Raising a lower bound a few operators at a time: 5 electrons in 5 orbitals of the radical cation of carbamic acid

CH₃NO₂⁺, the radical cation of carbamic acid (SMILES NC(=O)O, with its heavy atoms numbered from the left). Bond lengths in Å: N–C 1.38; C–O3 1.22. We keep 5 electrons in 5 localized ROHF/6-31G orbitals of the doublet, and freeze the other 26. Filled in the mean field: 1 = σ(C–O3), 2 = π(N–C–O3). Half filled: 3 = p(N) − p(O3). Empty: 4 = π*(C–O3), 5 = σ*(C–O3).

Let a_p and b_p remove an up and a down electron from orbital p, and E_pq = a_p†a_q + b_p†b_q. Then H = Σ h_pq E_pq + ½ Σ (pq|rs) (E_pq E_rs − δ_qr E_ps) is defined by these rounded integrals, with h_pq = h_qp and (pq|rs) = (qp|rs) = (rs|pq). Any others are set to zero. That can drop small repulsion integrals, apart from their mean field, which we add to h. With that and the rounding, this H is only a model of the active space. Energies are in millihartree.
h11 = −3854, h22 = −2661, h33 = −2398, h44 = −2227, h55 = −2210, h12 = −150, h13 = 27, h14 = −24, h15 = 172, h23 = 323, h24 = −6, h25 = −26, h34 = −181, h35 = −30, h45 = 17
(11|11) = 896, (11|22) = 503, (11|33) = 461, (11|44) = 532, (11|55) = 760, (22|22) = 458, (22|33) = 443, (22|44) = 440, (22|55) = 481, (33|33) = 487, (33|44) = 391, (33|55) = 437, (44|44) = 519, (44|55) = 528, (55|55) = 705
(12|12) = 44, (13|13) = 31, (14|14) = 26, (15|15) = 176, (23|23) = 172, (24|24) = 82, (25|25) = 24, (34|34) = 68, (35|35) = 18, (45|45) = 38
(11|12) = 17, (11|14) = 10, (11|15) = −86, (11|23) = −166, (11|24) = 9, (11|25) = 9, (11|34) = 86, (11|35) = 13, (11|45) = −20, (22|12) = 21, (22|13) = −12, (22|14) = 7, (22|15) = −15, (22|23) = −21, (22|25) = 7, (22|34) = 15, (22|45) = 10, (33|12) = 7, (33|13) = −6, (33|14) = 9, (33|15) = −62, (33|23) = −4, (33|24) = −60, (33|25) = −8, (33|34) = 10, (33|45) = 2, (44|12) = 5, (44|14) = −8, (44|15) = 31, (44|23) = −44, (44|24) = 56, (44|25) = 8, (44|34) = 18, (44|35) = 2, (44|45) = −5, (55|12) = 21, (55|13) = −7, (55|14) = 6, (55|15) = −51, (55|23) = −131, (55|24) = 23, (55|25) = 9, (55|34) = 70, (55|35) = 13, (55|45) = −7
(12|13) = −33, (12|14) = 3, (12|15) = 2, (12|23) = −3, (12|24) = 6, (12|25) = 2, (12|35) = 14, (12|45) = 31, (13|14) = 6, (13|15) = −3, (13|23) = −7, (13|24) = −3, (13|25) = 8, (13|34) = 6, (13|35) = −16, (13|45) = −20, (14|15) = −21, (14|23) = −10, (14|24) = −10, (14|25) = 18, (14|34) = 9, (14|35) = −9, (14|45) = 12, (15|23) = 77, (15|24) = 78, (15|25) = 13, (15|34) = −59, (15|35) = −11, (15|45) = 4, (23|24) = 16, (23|34) = −102, (23|35) = −20, (23|45) = 6, (24|25) = 13, (24|34) = −21, (24|35) = −2, (24|45) = 5, (25|35) = −13, (25|45) = 8, (34|35) = 11, (34|45) = −4, (35|45) = 6

E₀ is the lowest energy of this finite-basis H for N↑ = 3 up and N↓ = 2 down electrons. Write u_p = a_p†a_p and d_p = b_p†b_p for the occupations. ⟨H⟩ is linear in the moments, the expectation values of normal-ordered products, which make up the reduced density matrices (RDMs). As H is real, we can take the state to be real, so that a product and its adjoint have the same moment. Minimizing ⟨H⟩ over all values of the moments that meet a chosen set of necessary conditions is a semidefinite program, and gives a lower bound (the variational 2-RDM method, or bootstrap).

The N-representability conditions that we impose are:
- Sum rules: ⟨(N↑ − 3)X⟩ = ⟨(N↓ − 2)X⟩ = 0, where X is 1, a_p†a_q or b_p†b_q.
- Box bounds: a product of occupations has a moment between 0 and 1, and any other moment is within ±0.5.
- ⟨A†A⟩ ≥ 0 for each single operator A that is a product of one or two creators or annihilators.
- The square O†O has ⟨O†O⟩ ≥ 0 for every real combination O of the operators in a chosen basis, so that their moment matrix ⟨A†B⟩ is positive semidefinite. It has a block for each way of changing N↑ and N↓: a†a (with b†b and 1), a†b, b†a, aa, ba, bb, a†a†, a†b†, b†b†, a, b, a† and b†. Complete blocks give the P (pair), Q (hole pair) and G (particle–hole) conditions.

This H is small enough to diagonalize, so we do that first. To make a trial state, we take the main kets of the exact lowest state, and optimize and round their amplitudes. This trial state, which we don't normalize, gives an upper bound. In its kets, pq creates the singlet pair a_p†b_q† + a_q†b_p†, pp creates a_p†b_p†, and a lone p creates a_p†.
ψ = 200|11 22 3⟩ − 23|11 34 2⟩ − 19|11 44 3⟩ − 11|22 55 3⟩ + 9|11 23 4⟩ + 6|11 33 2⟩ + 6|15 33 2⟩ − 4|11 44 2⟩ − 4|15 24 3⟩ − 3|12 44 3⟩ + 3|12 45 3⟩ + 3|15 22 4⟩ + 3|22 34 1⟩ + 2|11 23 5⟩ + 2|11 33 4⟩ − 2|11 45 3⟩ − 2|11 55 3⟩ − 2|22 35 1⟩ − 2|22 44 3⟩ + 2|22 45 3⟩ + 2|34 55 2⟩ + 2|44 55 3⟩ − |15 33 4⟩ − |22 45 1⟩
Its energy is U ≈ −10603.853, and its correlation energy, counted from its first ket, is 59. The orbitals hold 1.99, 1.94, 1.00, 0.06 and 0.01 electrons. By the gap we mean U minus the lower bound, and by a gain or loss a rise or fall of the lower bound. We also solve with complete blocks beforehand, and use that bound and E₀ to judge our progress and decide when to stop.

We start with the operators that act only within orbitals {1, 5}:
Block a†a: 1, u1, a1†a5, a5†a1, u5, d1, b1†b5, b5†b1, d5
Block a†b: a1†b1, a1†b5, a5†b1, a5†b5
Block b†a: b1†a1, b1†a5, b5†a1, b5†a5
Block aa: a5a1
Block ba: b1a1, b5a1, b1a5, b5a5
Block bb: b5b1
Block a†a†: a1†a5†
Block a†b†: a1†b1†, a1†b5†, a5†b1†, a5†b5†
Block b†b†: b1†b5†
Block a: a1, a5
Block b: b1, b5
Block a†: a1†, a5†
Block b†: b1†, b5†
The bound is then −17791.

At each step we look for single operators or small groups that would rule out the current minimizer, and shortlist them, mainly by cheap estimates that use ψ. We try each candidate by solving again, and keep the one that raises the bound most per operator. Those that we show or work through are picked afterwards: the winner, and a sample that favours large gains and violations. Choices are made before rounding, and ties or very near ties are broken arbitrarily. Gains, losses and computed bounds follow from the rounded gaps, so a very small gain or loss shows as zero. Moments, matrix entries, weights and other diagnostics are each rounded from unrounded values, so they can disagree in the last digits, or show as zero when small. Numbers are computed in floating point unless they are called proved. Proved bounds are rounded outwards, and the windows between them come from the printed numbers, as do percentages. By the minimizer we mean the optimal moments, taken near their analytic centre if they aren't unique.

In tables, O combines the new operators, and perhaps some already in the basis, so that its square has a negative average at the minimizer.

Steps 1 to 10, showing only what we keep:
step | gap | add | O | ⟨O†O⟩ | in ψ | gain
1 | 7187 | a2†a3, b2†b3, b4†b3 | a1†a5 + a2†a3 + b2†b3 − b4†b3 | −6.0 | 0.06 | 1911
2 | 5276 | a3†a4 | a3†a4 − 0.7 a1†a5 + 0.7 d5 | −1.4 | 0.04 | 588
3 | 4688 | a2†a4, b2†b4 | a1†a5 + a2†a4 + b2†b4 | −3.0 | 0.05 | 791
4 | 3897 | a3†a2 | a3†a2 + b2†b4 | −1.0 | 0.05 | 291
5 | 3606 | d4 | d4 + 0.7 a1†a5 + 0.7 b1†b5 | −1.4 | 0.02 | 173
6 | 3433 | u4 | u4 + 0.9 a1†a5 + 0.9 b1†b5 | −1.5 | 0.06 | 165
7 | 3268 | d2 | d2 + 0.8 a1†a5 + 0.8 b1†b5 | −1.5 | 1.0 | 157
8 | 3111 | u2 | u2 + 0.9 a1†a5 + 0.9 b1†b5 − 0.6 | −1.6 | 0.18 | 150
9 | 2961 | b3†b5 | b3†b5 − 0.6 a1†a5 + 0.6 u5 − 0.6 b1†b5 | −1.8 | 0.01 | 144
10 | 2817 | a2†a1 | a2†a1 + 0.7 b1†b5 + 0.7 b3†b5 | −1.3 | 0.02 | 153

The dual solution is a certificate: it writes ⟨H⟩ as the bound plus nonnegative terms, such as weighted squares. A term's slack is its value in ψ, so the slacks add up to the gap and show where the bound, or ψ, falls short. In a tight certificate, an operator's square can therefore have a large weight only if the operator nearly annihilates ψ. A certificate's split into squares isn't unique, so squares that we quote in different places can come from different splits.

Step 11. The gap is 2664. We try 31 candidates.
Slack in each block or other part of the certificate, leaving out any that rounds to zero: box bounds 2533, single operators 2, a†a 128, b†a 1.
Terms with most slack, taking at most one from each block: the square of a2†a3 + a3†a2 + 0.95 b2†b3 + 0.95 + … with weight 129 has 84; 145(0.5 − ⟨b1†b2⟩) has 72.
The off-diagonal moments that lower the minimizer's energy most, relative to ψ, are ⟨b1†b2⟩ = 0.5 (0.01 in ψ; coefficient −300 in ⟨H⟩, counting every term with this moment).
As a check, we then solve for each operator not yet in block a†a, with these gains: a1†a2 → 31; a1†a3 → 88; a1†a4 → 121; a2†a5 → 95; a3†a1 → 81; u3 → 0; a3†a5 → 151; a4†a1 → 102; a4†a2 → 122; a4†a3 → 121; a4†a5 → 94; a5†a2 → 74; a5†a3 → 129; a5†a4 → 106; b1†b2 → 175; b1†b3 → 85; b1†b4 → 132; b2†b1 → 131; b2†b5 → 80; b3†b1 → 73; b3†b2 → 132; d3 → 0; b3†b4 → 117; b4†b1 → 89; b4†b2 → 103; b4†b5 → 109; b5†b2 → 70; b5†b3 → 38; b5†b4 → 116.
The best of these is also the best of our candidates. We keep b1†b2, which moves an electron from π(N–C–O3) to σ(C–O3). Since b1†b2 puts an electron into the nearly full σ(C–O3), it nearly annihilates ψ, and its square averages to only 0.0057 there. The new certificate has b1†b2 in the square of b1†b2 + 0.14 b2†b4 + 0.12 d2 − 0.19 + …, with weight 587, and its cross terms with b1†b2 supply −230 of the coefficient −300 of ⟨b1†b2⟩ in ⟨H⟩.

Step 12. The gap is 2489. We try 32 candidates, and show 13.
(a) The minimizer has ⟨a3†b1†b5a5⟩ = 0.5 (0.00 in ψ; coefficient −22 in ⟨H⟩), ⟨u3⟩ = 0.71, ⟨d5⟩ = 0.01, ⟨u3u5⟩ = 0 and ⟨d1d5⟩ = 0. For O = b1†b5 − 0.5 a5†a3,
⟨O†O⟩ = [⟨d5⟩ − ⟨d1d5⟩] + 0.25[⟨u3⟩ − ⟨u3u5⟩] − ⟨a3†b1†b5a5⟩ = 0.01 + 0.18 − 0.50 = −0.31, against 0.25 in ψ.
Adding a5†a3 would constrain ⟨a3†b2†b3a5⟩, ⟨a3†b3†b5a5⟩, ⟨a3†b1†b2a5⟩, ⟨a3†b4†b3a5⟩ and 12 more, whose box-bound terms have slack 20 + 18 + 14 + 11 + 88 = 151. It gains 142.
(b) The minimizer has ⟨u5a1†a4⟩ = 0.5 (0.00 in ψ; coefficient 4 in ⟨H⟩), ⟨a1†b5†b3a4⟩ = 0.5 (0.00 in ψ; coefficient −18 in ⟨H⟩), ⟨u1u4⟩ = 0.39 (0.04 in ψ), ⟨u4⟩ = 0.40, ⟨u5⟩ = 0.01, ⟨d3d5⟩ = 0 and ⟨u5b3†b5⟩ = 0.00. For O = a1†a4 − 0.7 u5 − 0.7 b3†b5,
⟨O†O⟩ = [⟨u4⟩ − ⟨u1u4⟩] + 0.49⟨u5⟩ + 0.49[⟨d5⟩ − ⟨d3d5⟩] − 1.4⟨u5a1†a4⟩ − 1.4⟨a1†b5†b3a4⟩ + 0.98⟨u5b3†b5⟩ = 0.01 + 0.00 + 0.00 − 0.70 − 0.70 + 0.00 = −1.39, against 0.01 in ψ.
Adding a1†a4 would constrain ⟨a1†b5†b1a4⟩, ⟨a1†b1†b5a4⟩, ⟨d4a1†a4⟩, ⟨a1†b3†b2a4⟩ and 8 more, whose box-bound terms have slack 21 + 21 + 17 + 10 + 48 = 117. It gains 125.
(c) The minimizer has ⟨u3a4†a5⟩ = 0.5 (0.00 in ψ; coefficient −18 in ⟨H⟩) and ⟨a3†b3†b4a5⟩ = −0.5 (0.00 in ψ; coefficient 22 in ⟨H⟩). For A = a3†a5, B = a3†a4 and C = b4†b3,
⟨A†A⟩ = ⟨u5⟩ − ⟨u3u5⟩ = 0.01
⟨A†B⟩ = ⟨a4†a5⟩ − ⟨u3a4†a5⟩ = −0.75, ⟨B†B⟩ = ⟨u4⟩ − ⟨u3u4⟩ = 0.29
⟨A†C⟩ = ⟨a3†b3†b4a5⟩ = −0.5, ⟨B†C⟩ = ⟨a3†b3†b4a4⟩ = −0.43, ⟨C†C⟩ = ⟨d3⟩ − ⟨d3d4⟩ = 0.83
So O = A + 0.8B + 0.5C has ⟨O†O⟩ = −1.6, against 0.03 in ψ.
Adding a3†a5 would constrain ⟨a3†b3†b2a5⟩, ⟨a3†b5†b3a5⟩, ⟨a3†b2†b1a5⟩, ⟨a3†b5†b1a5⟩ and 13 more, whose box-bound terms have slack 20 + 18 + 14 + 11 + 96 = 159. It gains 165.
Gains from other candidates: a2†a5 → 97; a5†a4 → 133; b3†b2 → 142; b4†b1 → 88; b4†b5 → 121; b5†b2 → 71; a4†b4 → 83; b1†a4 → 34; b4a4 → 82; a4†b1† → 40.
We keep a3†a5, which moves an electron from σ*(C–O3) to p(N) − p(O3). Since a3†a5 takes an electron from the nearly empty σ*(C–O3), it nearly annihilates ψ, and its square averages to only 0.0005 there. The new certificate has a3†a5 in the square of a3†a5 − 0.23 a2†a3 − 0.21 b2†b3 − 0.22 + …, with weight 95, and its cross terms with a3†a5 supply all of the coefficient −40 of ⟨a3†b3†b2a5⟩ in ⟨H⟩.

Step 13. The gap is 2324. We try 32 candidates, and show 13.
(a) The minimizer has ⟨d1b4†b5⟩ = −0.5 (0.00 in ψ; coefficient 2 in ⟨H⟩) and ⟨a3†b4†b1a5⟩ = 0.5 (0.00 in ψ; coefficient −18 in ⟨H⟩). For A = b1†b4, B = b1†b5 and C = a3†a5,
⟨A†A⟩ = ⟨d4⟩ − ⟨d1d4⟩ = 0
⟨A†B⟩ = ⟨b4†b5⟩ − ⟨d1b4†b5⟩ = 0.67, ⟨B†B⟩ = ⟨d5⟩ − ⟨d1d5⟩ = 0.01
⟨A†C⟩ = ⟨a3†b4†b1a5⟩ = 0.5, ⟨B†C⟩ = ⟨a3†b5†b1a5⟩ = 0.00, ⟨C†C⟩ = ⟨u5⟩ − ⟨u3u5⟩ = 0.01
So O = A − 0.8B − 0.6C has ⟨O†O⟩ = −1.7, against 0.01 in ψ.
Adding b1†b4 would constrain ⟨a1†b4†b1a5⟩, ⟨a1†b1†b4a5⟩, ⟨u4b1†b4⟩, ⟨b1†b5†b4b3⟩ and 8 more, whose box-bound terms have slack 21 + 21 + 15 + 11 + 58 = 126. It gains 130.
(b) The minimizer has ⟨a3†b2†b3a5⟩ = 0.5 (0.01 in ψ; coefficient −40 in ⟨H⟩), ⟨d2⟩ = 0.12 (0.95 in ψ), ⟨u5⟩ = 0.01, ⟨u3u5⟩ = 0 and ⟨d2d3⟩ = 0.02. For O = a3†a5 − 0.9 b3†b2,
⟨O†O⟩ = [⟨u5⟩ − ⟨u3u5⟩] + 0.81[⟨d2⟩ − ⟨d2d3⟩] − 1.8⟨a3†b2†b3a5⟩ = 0.01 + 0.08 − 0.90 = −0.81, against 0.75 in ψ.
Adding b3†b2 would constrain ⟨a3†b2†b3a4⟩, ⟨a3†b2†b3a5⟩, ⟨a2†b2†b3a4⟩, ⟨d3b2†b5⟩ and ⟨a1†b3†b2a2⟩, whose box-bound terms have slack 71 + 20 + 16 + 7 + 3 = 117. It gains 162.
(c) The minimizer has ⟨a4†b4†b1a5⟩ = −0.5 (0.00 in ψ; coefficient 24 in ⟨H⟩), ⟨u4d4⟩ = 0.00 and ⟨u5d1⟩ = 0.00. For O = b4a4 + b1a5,
⟨O†O⟩ = ⟨u4d4⟩ + ⟨u5d1⟩ + 2⟨a4†b4†b1a5⟩ = 0.00 + 0.00 − 1.00 = −1.00, against 0.01 in ψ.
Adding b4a4 would constrain ⟨a4†b4†b5a5⟩, ⟨a1†b1†b4a4⟩, ⟨a1†b5†b4a4⟩ and ⟨a4†b4†b1a5⟩, whose box-bound terms have slack 38 + 26 + 12 + 12 = 88. It gains 81.
Gains from other candidates: a1†a2 → 81; a1†a4 → 132; a2†a5 → 88; a4†a5 → 111; b1†b3 → 102; b3†b4 → 138; b5†b4 → 127; a4†b4 → 83; a3†b3† → 77; a4†b1† → 34.
We keep b3†b2, which moves an electron from π(N–C–O3) to p(N) − p(O3).

Step 14. The gap is 2162. We try 32 candidates, and show 15.
(a) The minimizer has ⟨a1†a5†a4a3⟩ = 0.5 (0.00 in ψ; coefficient −22 in ⟨H⟩), ⟨u4⟩ = 0.22, ⟨u5⟩ = 0.00, ⟨u1u4⟩ = 0.21 and ⟨u3u5⟩ = 0. For O = a1†a4 + a3†a5,
⟨O†O⟩ = [⟨u4⟩ − ⟨u1u4⟩] + [⟨u5⟩ − ⟨u3u5⟩] − 2⟨a1†a5†a4a3⟩ = 0.01 + 0.00 − 1.00 = −0.99, against less than 0.01 in ψ.
Adding a1†a4 would constrain ⟨a1†b5†b1a4⟩, ⟨a1†b1†b5a4⟩, ⟨d4a1†a4⟩, ⟨a1†a5†a4a3⟩ and 8 more, whose box-bound terms have slack 21 + 21 + 17 + 11 + 61 = 131. It gains 139.
(b) The minimizer has ⟨a4†b5†b4a5⟩ = −0.5 (0.00 in ψ; coefficient 76 in ⟨H⟩) and ⟨a1†b2†b1a3⟩ = 0.5 (0.00 in ψ; coefficient −66 in ⟨H⟩). For A = a1†a3, B = a4†a5, C = b1†b2 and D = b4†b5,
⟨A†A⟩ = ⟨u3⟩ − ⟨u1u3⟩ = 0
⟨A†B⟩ = ⟨a1†a5†a4a3⟩ = 0.5, ⟨B†B⟩ = ⟨u5⟩ − ⟨u4u5⟩ = 0.00
⟨A†C⟩ = ⟨a1†b2†b1a3⟩ = 0.5, ⟨B†C⟩ = ⟨a4†b2†b1a5⟩ = −0.5, ⟨C†C⟩ = ⟨d2⟩ − ⟨d1d2⟩ = 0.01
⟨A†D⟩ = ⟨a1†b5†b4a3⟩ = 0.5, ⟨B†D⟩ = ⟨a4†b5†b4a5⟩ = −0.5, ⟨C†D⟩ = ⟨b1†b5†b4b2⟩ = −0.5, ⟨D†D⟩ = ⟨d5⟩ − ⟨d4d5⟩ = 0.00
So O = A − B − C − D has ⟨O†O⟩ = −6.0, against 0.03 in ψ.
Adding a1†a3, a4†a5 and b4†b5 would constrain ⟨a4†b5†b4a5⟩, ⟨a1†b2†b1a3⟩, ⟨a4†b2†b1a5⟩, ⟨a1†b4†b5a2⟩ and 39 more, whose box-bound terms have slack 38 + 33 + 31 + 31 + 266 = 399. They gain 420, and separately they gain 101, 117 and 133.
(c) The minimizer has ⟨a4†b4†b1a5⟩ = −0.5 (0.00 in ψ; coefficient 24 in ⟨H⟩), ⟨u4d4⟩ = 0.00 and ⟨u5d1⟩ = 0.00. For O = b4a4 + b1a5,
⟨O†O⟩ = ⟨u4d4⟩ + ⟨u5d1⟩ + 2⟨a4†b4†b1a5⟩ = 0.00 + 0.00 − 1.00 = −1.00, against 0.01 in ψ.
Adding b4a4 would constrain ⟨a4†b4†b5a5⟩, ⟨a1†b1†b4a4⟩, ⟨a1†b5†b4a4⟩ and ⟨a4†b4†b1a5⟩, whose box-bound terms have slack 38 + 26 + 12 + 12 = 88. It gains 81.
Gains from other candidates: a1†a3 → 101; a1†a3, a4†a5 and a5†a4 → 291; a3†a1 → 102; a5†a4 → 126; b1†b3 → 101; b1†b4 → 137; b3†b1 → 85; b3†b4 → 131; b4†b1 → 107; b5†b4 → 129; a4†b4 → 83; b3a3 → 63.
We keep a1†a3, a4†a5 and b4†b5.

Step 15. The gap is 1742. We try 30 candidates, and show 11.
Slack by part: box bounds 1641, single operators 2, a†a 99.
(a) The minimizer has ⟨a1†b3†b1a5⟩ = 0.5 (0.00 in ψ; coefficient −6 in ⟨H⟩), ⟨a3†b3†b1a5⟩ = 0.5 (0.00 in ψ; coefficient −32 in ⟨H⟩), ⟨u5⟩ = 0.01, ⟨d3⟩ = 0.18, ⟨u1u5⟩ = 0.00, ⟨u3u5⟩ = 0.00, ⟨d1d3⟩ = 0.18 and ⟨u5a1†a3⟩ = 0.00. For O = b1†b3 − 0.7 a1†a5 − 0.7 a3†a5,
⟨O†O⟩ = [⟨d3⟩ − ⟨d1d3⟩] + 0.49[⟨u5⟩ − ⟨u1u5⟩] + 0.49[⟨u5⟩ − ⟨u3u5⟩] − 1.4⟨a1†b3†b1a5⟩ − 1.4⟨a3†b3†b1a5⟩ − 0.98⟨u5a1†a3⟩ = 0.00 + 0.00 + 0.00 − 0.70 − 0.70 + 0.00 = −1.40, against less than 0.01 in ψ.
Adding b1†b3 would constrain ⟨a1†b1†b3a2⟩, ⟨a1†b3†b1a3⟩, ⟨a4†b3†b1a5⟩, ⟨a3†b3†b1a5⟩ and 11 more, whose box-bound terms have slack 33 + 31 + 20 + 16 + 61 = 161. It gains 164.
(b) The minimizer has ⟨a1†b5†b4a4⟩ = −0.5 (0.00 in ψ; coefficient 24 in ⟨H⟩), ⟨u1d5⟩ = 0.00 and ⟨u4d4⟩ = 0. For O = b5a1 + b4a4,
⟨O†O⟩ = ⟨u1d5⟩ + ⟨u4d4⟩ + 2⟨a1†b5†b4a4⟩ = 0.00 + 0.00 − 1.00 = −1.00, against 0.01 in ψ.
Adding b4a4 would constrain ⟨a4†b4†b5a5⟩, ⟨a1†b1†b4a4⟩, ⟨a1†b5†b4a4⟩ and ⟨a4†b4†b1a5⟩, whose box-bound terms have slack 38 + 26 + 12 + 12 = 88. It gains 82.
Gains from other candidates: a1†a4 → 136; a4†a1 → 124; b2†b1 → 131; b3†b4 → 138; a3†b3 → 50; b4a1, b1a4 and b4a4 → 180; b4a2 → 59; b3a3 → 47; b4a3 and b3a4 → 115.
We keep b1†b3, which moves an electron from p(N) − p(O3) to σ(C–O3).

Step 16. The gap is 1578. We try 29 candidates, and show 6.
Terms with most slack: 136(0.5 + ⟨a3†b4†b3a4⟩) has 70; 164(0.5 + ⟨a2†b2†b4a4⟩) has 67; the square of a3†a4 − 0.87 a2†a3 − 0.84 b2†b4 + 0.79 b4†b3 + … with weight 134 has 60.
Off the diagonal, the energy is lowered most by ⟨a3†b4†b3a4⟩ = −0.5 (0.02 in ψ; coefficient 136 in ⟨H⟩) and ⟨a2†b2†b4a4⟩ = −0.5 (−0.09 in ψ; coefficient 164 in ⟨H⟩).
add | O | ⟨O†O⟩ | in ψ | gain
a1†a2 | a1†a2 + 0.7 a3†a5 + 0.7 b4†b5 | −1.4 | 0.01 | 150
a1†a4 | a1†a4 + 0.6 b1†b3 − 0.6 b3†b5 + 0.6 b4†b5 | −1.8 | 0.01 | 142
b1†b4 | b1†b4 − 0.6 a1†a5 − 0.6 a3†a5 + 0.6 a4†a5 | −1.8 | 0.01 | 140
b4†b1 | b4†b1 + 0.8 a1†a3 − 0.8 a1†a5 − 0.8 a3†a5 − 0.8 u5 | −2.2 | 1.0 | 121
b5†b3 | b5†b3 − 0.8 a1†a3 + 0.8 a3†a5 | −1.4 | 0.03 | 79
b4a4 | b4a4 + b1a5 | −1.0 | 0.01 | 82
We keep a1†a2, which moves an electron from π(N–C–O3) to σ(C–O3).

Step 17. The gap is 1428. We try 31 candidates, and show 7.
add | O | ⟨O†O⟩ | in ψ | gain
a1†a4 | a1†a4 − 0.6 b1†b5 + 0.6 b4†b5 − 0.6 d5 | −1.8 | 0.01 | 144
a2†a5 | a2†a5 + 0.7 b1†b5 − 0.7 b3†b5 | −1.4 | 0.01 | 93
b1†b4 | b1†b4 + 0.6 a1†a2 − 0.6 a1†a5 − 0.6 a3†a5 | −1.8 | 0.01 | 143
b4†b1 | b4†b1 + 0.8 a1†a2 − 0.8 a1†a5 − 0.8 a3†a5 + 0.8 a4†a5 | −2.2 | 1.0 | 125
b4†a4 | b1†a5 − 0.8 b4†a4 | −0.66 | 0.023 | 38
b4a4 | b4a4 + b1a5 | −1.0 | 0.01 | 82
a3†b3† | a1†b1† + a3†b3† | −1.0 | <0.01 | 42
We keep a1†a4, which moves an electron from π*(C–O3) to σ(C–O3).

Step 18. The gap is 1284. We try 29 candidates, and show 8.
Slack by part: box bounds 1184, single operators 1, a†a 99.
add | O | ⟨O†O⟩ | in ψ | gain
b1†b4 | b1†b4 + 0.6 a1†a3 − 0.6 a1†a5 + 0.6 a4†a5 | −1.8 | 0.01 | 169
b2†b5 | b2†b5 + 0.6 a1†a3 + 0.6 a1†a4 + 0.6 a1†a5 | −1.8 | 0.01 | 123
b3†b1 | a1†a3 + a1†a4 + 0.8 b3†b1 | −1.1 | 0.63 | 86
b3†b4 | a1†a3 + b3†b4 | −1.0 | 0.03 | 144
b4†b1 | b4†b1 + 0.8 a1†a3 − 0.8 a1†a5 + 0.8 a4†a5 − 0.8 u5 | −2.2 | 1.0 | 150
b4a4 | b4a4 + b1a5 | −1.0 | 0.01 | 69
a3†b2† | a1†b5† + 0.9 a3†b2† | −0.78 | 0.023 | 45
a3†b3† | a1†b1† + a3†b3† | −1.0 | <0.01 | 42
We keep b1†b4, which moves an electron from π*(C–O3) to σ(C–O3).

Step 19. The gap is 1115. We try 29 candidates, and show 6.
Terms with most slack: 136(0.5 + ⟨a3†b4†b3a4⟩) has 70; 164(0.5 + ⟨a2†b2†b4a4⟩) has 67; the square of a3†a4 − 0.88 a2†a3 − 0.85 b2†b4 − 0.79 a2†a4 + … with weight 134 has 60.
Off the diagonal, the energy is lowered most by ⟨a3†b4†b3a4⟩ = −0.5 (0.02 in ψ; coefficient 136 in ⟨H⟩), ⟨a2†b2†b4a4⟩ = −0.5 (−0.09 in ψ; coefficient 164 in ⟨H⟩), ⟨a4†b4†b5a5⟩ = −0.5 (0.00 in ψ; coefficient 76 in ⟨H⟩) and ⟨a2†b3†b2a3⟩ = −0.10 (0.01 in ψ; coefficient 344 in ⟨H⟩).
add | O | ⟨O†O⟩ | in ψ | gain
a2†a5 | a2†a5 + 0.7 b1†b4 + 0.7 b1†b5 | −1.4 | <0.01 | 109
a4†a2 | a4†a2 − 0.9 b1†b4 − 0.9 b3†b5 + 0.9 b4†b5 | −1.9 | 0.95 | 135
a5†a3 | a5†a3 + 0.9 b1†b2 − 0.9 b1†b4 + 0.9 b3†b5 | −1.8 | 1.0 | 77
b2†b5 | b2†b5 + 0.6 a1†a3 + 0.6 a1†a4 + 0.6 a1†a5 | −1.8 | 0.01 | 123
b3†b4 | a1†a3 + b3†b4 | −1.0 | 0.03 | 143
a3†b3, a4†b4 | a1†b5 − a4†b4 + 0.9 a3†b3 | −2.6 | 0.06 | 104
We keep b3†b4, which moves an electron from π*(C–O3) to p(N) − p(O3).

Step 20. The gap is 972. We try 29 candidates, and show 8.
add | O | ⟨O†O⟩ | in ψ | gain
a2†a5 | a2†a5 + 0.7 b1†b4 + 0.7 b1†b5 | −1.4 | <0.01 | 108
a4†a2 | a4†a2 − 0.9 a3†a5 − 0.9 b3†b5 + 0.9 b4†b5 | −1.9 | 1.0 | 113
b2†b5 | b2†b5 + 0.6 a1†a3 + 0.6 a1†a4 + 0.6 a1†a5 | −1.8 | 0.01 | 123
b4†b2 | b4†b5 + 0.6 b4†b2 | −0.87 | 0.35 | 128
b2†a3 | b2†a3 + b5†a5 | −1.0 | 0.03 | 31
b4a4 | b4a4 + b5a5 | −1.0 | 0.02 | 58
a3†b2†, a3†b5†, a4†b4† | a3†b2† − 0.9 a3†b5† − 0.3 a4†b4† | −1.9 | 0.12 | 121
a3†b3† | a1†b1† + 0.9 a3†b3† | −0.85 | 0.004 | 39
We keep b4†b2, which moves an electron from π(N–C–O3) to π*(C–O3). To see why a2†a4 and b4†b2 go together, note that a2†a4|11 44 3⟩ = b4†b2|11 22 3⟩. These kets have amplitudes −19 and 200 in ψ, so they cancel in a2†a4 + 0.095 b4†b2. Its square averages to 0.0039 in ψ, against 0.012 for a2†a4 alone. The new certificate has b4†b2 in the square of a2†a4 + 0.63 a1†a5 + 0.41 b1†b5 + 0.24 b4†b2 + …, with weight 348, and its cross terms with b4†b2 supply all of the coefficient 164 of ⟨a2†b2†b4a4⟩ in ⟨H⟩.

Step 21. The gap is 844. We try 29 candidates, and show 7.
Slack by part: box bounds 773, single operators 1, a†a 70.
add | O | ⟨O†O⟩ | in ψ | gain
a2†a5 | a2†a5 + 0.7 b1†b4 + 0.7 b1†b5 | −1.4 | <0.01 | 121
a3†a1 | a3†a1 + 0.8 b1†b4 − 0.8 b3†b5 | −1.5 | 0.03 | 104
a5†a3 | b1†b4 − b3†b5 − 0.8 a5†a3 | −1.0 | 0.62 | 66
a5†a4 | a5†a4 − 0.8 b1†b3 + 0.8 b1†b4 | −1.4 | 0.04 | 106
b2†b5 | b2†b5 + 0.7 a1†a4 + 0.7 a1†a5 | −1.4 | <0.01 | 110
b4a4 | b4a4 + b5a5 | −1.0 | 0.02 | 59
a2†b2† | a1†b5† + a2†b2† | −1.0 | 0.01 | 19
We keep a2†a5, which moves an electron from σ*(C–O3) to π(N–C–O3). The new certificate has a2†a5 in the square of a1†a5 + 0.93 a2†a5 + 0.38 u1 − 0.64 + …, with weight 161.

Steps 22 to 33, showing only what we keep:
step | gap | add | O | ⟨O†O⟩ | in ψ | gain
22 | 723 | b2†b5 | b2†b5 + 0.7 a1†a4 + 0.7 a1†a5 | −1.4 | <0.01 | 134
23 | 589 | a5†a4 | a5†a4 + 0.8 b1†b4 + 0.8 b2†b5 | −1.4 | 0.04 | 114
24 | 475 | a3†a1 | a3†a1 + 0.8 b1†b4 + 0.8 b2†b5 | −1.5 | 0.03 | 112
25 | 363 | a5†a3 | b1†b4 + b2†b5 − 0.8 a5†a3 | −1.1 | 0.62 | 80
26 | 282.9 | a4†a1 | b1†b4 + b2†b5 + 0.8 a4†a1 | −1.1 | 0.58 | 76.6
27 | 206.3 | a5†a2 | b1†b2 + b1†b3 + 0.8 a5†a2 | −1.0 | 0.64 | 72.5
28 | 133.8 | a4†a2 | b1†b2 + b2†b5 + 0.8 a4†a2 | −1.1 | 0.60 | 61.2
29 | 72.6 | a4†a3 | b1†b3 − b4†b5 + 0.8 a4†a3 | −1.0 | 0.60 | 53.8
30 | 18.76 | b5†b3 | a3†a5 + 0.7 b5†b3 | −0.063 | 0.013 | 2.53
31 | 16.23 | b5†b4 | a1†a4 + 0.7 b5†b4 | −0.033 | 0.011 | 2.18
32 | 14.05 | b5†b2 | a2†a5 + 0.6 a1†a4 − 0.5 b5†b4 + 0.1 b5†b2 | −0.0090 | 0.0043 | 1.78
33 | 12.27 | b4†b1 | a1†a4 + 0.6 a2†a5 + 0.07 b4†b1 + 0.06 b5†b2 | −0.0025 | 0.0052 | 1.12

At step 5 we also tried adding many operators at once and pruning them, but got no better small group. With 38 operators added, the bound is −10615.00 and the gap is 11.15. We stop here to keep the program small.

Gains from completing one block: a†a → 1.33; a†b → 4.23; b†a → 1.58; aa → 0.00; ba → 2.77; bb → 1.25; a†a† → 0.67; a†b† → 4.20; b†b† → 0.00.
Completing every block, which gives all of P, Q and G, would leave a gap of 3.15. Adding the T1 and T2 conditions as well, ⟨O†O + OO†⟩ ≥ 0 for every cubic O, would leave 1.309.

To see which of the first 18 choices still matter, we take each out of the final basis in turn:
operators | gain when added | loss if removed now
a2†a3, b2†b3, b4†b3 | 1911 | 518
a3†a4 | 588 | 170.0
a2†a4, b2†b4 | 791 | 358
a3†a2 | 291 | 54.9
d4 | 173 | 305
u4 | 165 | 304
d2 | 157 | 175.1
u2 | 150 | 168.9
b3†b5 | 144 | 9.60
a2†a1 | 153 | 78.0
b1†b2 | 175 | 309
a3†a5 | 165 | 69.7
b3†b2 | 162 | 60.2
a1†a3, a4†a5, b4†b5 | 420 | 184.4
b1†b3 | 164 | 284.1
a1†a2 | 150 | 78.2
a1†a4 | 144 | 73.7
b1†b4 | 169 | 69.4

A cheaper search takes the candidate with the highest score per operator at each step, without trying the others. Let −v be the lowest eigenvalue that the candidate's block would have at the minimizer, and s the average in ψ of that eigenvector's square. From the same start, each score picks up to 13 operators, and stops sooner if it finds no candidate that fits. These are its picks, and the gap after each:
By the violation v: b2†b4 → 6867; a1†a3 → 6822; a1†a4 → 6735; b1†b3 → 6656; b1†b4 → 6554; a2†a3 → 5900; a2†a4 → 5428; b4†b3 → 4878; b2†b5 → 4779; b2†b3 → 3888; b5†b4 → 3758; a3†a5 → 3614; a3†a4 → 3029.
By the relative violation v/(v + s): b4b3 → 7176; b3b2 → 7134; b4b2 → 6950; a1†a3† → 6935; a3†a4† → 6923; a2†a4† → 6844; a2†a3† → 6798; a1†a2† → 6772; b5b3 → 6739; b5b4 → 6716; b5b2 → 6658; a1†a4† → 6607; a2†a5† → 6400.
By their product v²/(v + s): b2†b4 → 6867; a1†a3 → 6822; a1†a4 → 6735; b1†b3 → 6656; b1†b4 → 6554; a2†a3 → 5900; a2†a4 → 5428; b4†b3 → 4878; b2†b5 → 4779; b2†b3 → 3888; b5†b4 → 3758; a3†a5 → 3614; a3†a4 → 3029.
The search above left 2664 after 13 operators.

The sum-of-squares certificate for the conditions that we chose, rounded to rational numbers and verified in exact arithmetic, proves E₀ ≥ −10615.01. These are some of its main squares:
weight | operator | slack
1100 | a1†a5 + 0.16 b1†b5 + 0.15 a2†a4 − 0.1 + … | 0.7
934 | b1†b5 + 0.2 b2†b4 + 0.1 d4 − 0.08 + … | 0.6
557 | u1 + 0.9 u5 + 0.34 d1 − 1.5 + … | 0.7
372 | b1†b2 + 0.41 b5†b4 + 0.31 b4†b5 + 0.24 b3†b5 + … | 1.7
325 | b1†b4 + 0.32 b2†b5 + 0.12 b4†b5 + 0.11 b2†b4 + … | 0.7
276 | a2†a4 + 0.24 d4 + 0.18 a2†a5 − 0.35 + … | 0.4
Note that u1|11 22 3⟩ = |11 22 3⟩. So this ket of ψ is annihilated by u1 − 1. Its square averages to 0.006 in ψ, against 1.0 for u1 alone.

With the trial state, we have proved −10615.01 ≤ E₀ ≤ −10603.85, a window of 11.16, or 19% of ψ's correlation energy. Our earlier diagonalization gave E₀ ≈ −10605.14, so the lower bound is off by 9.87 and the upper by 1.29.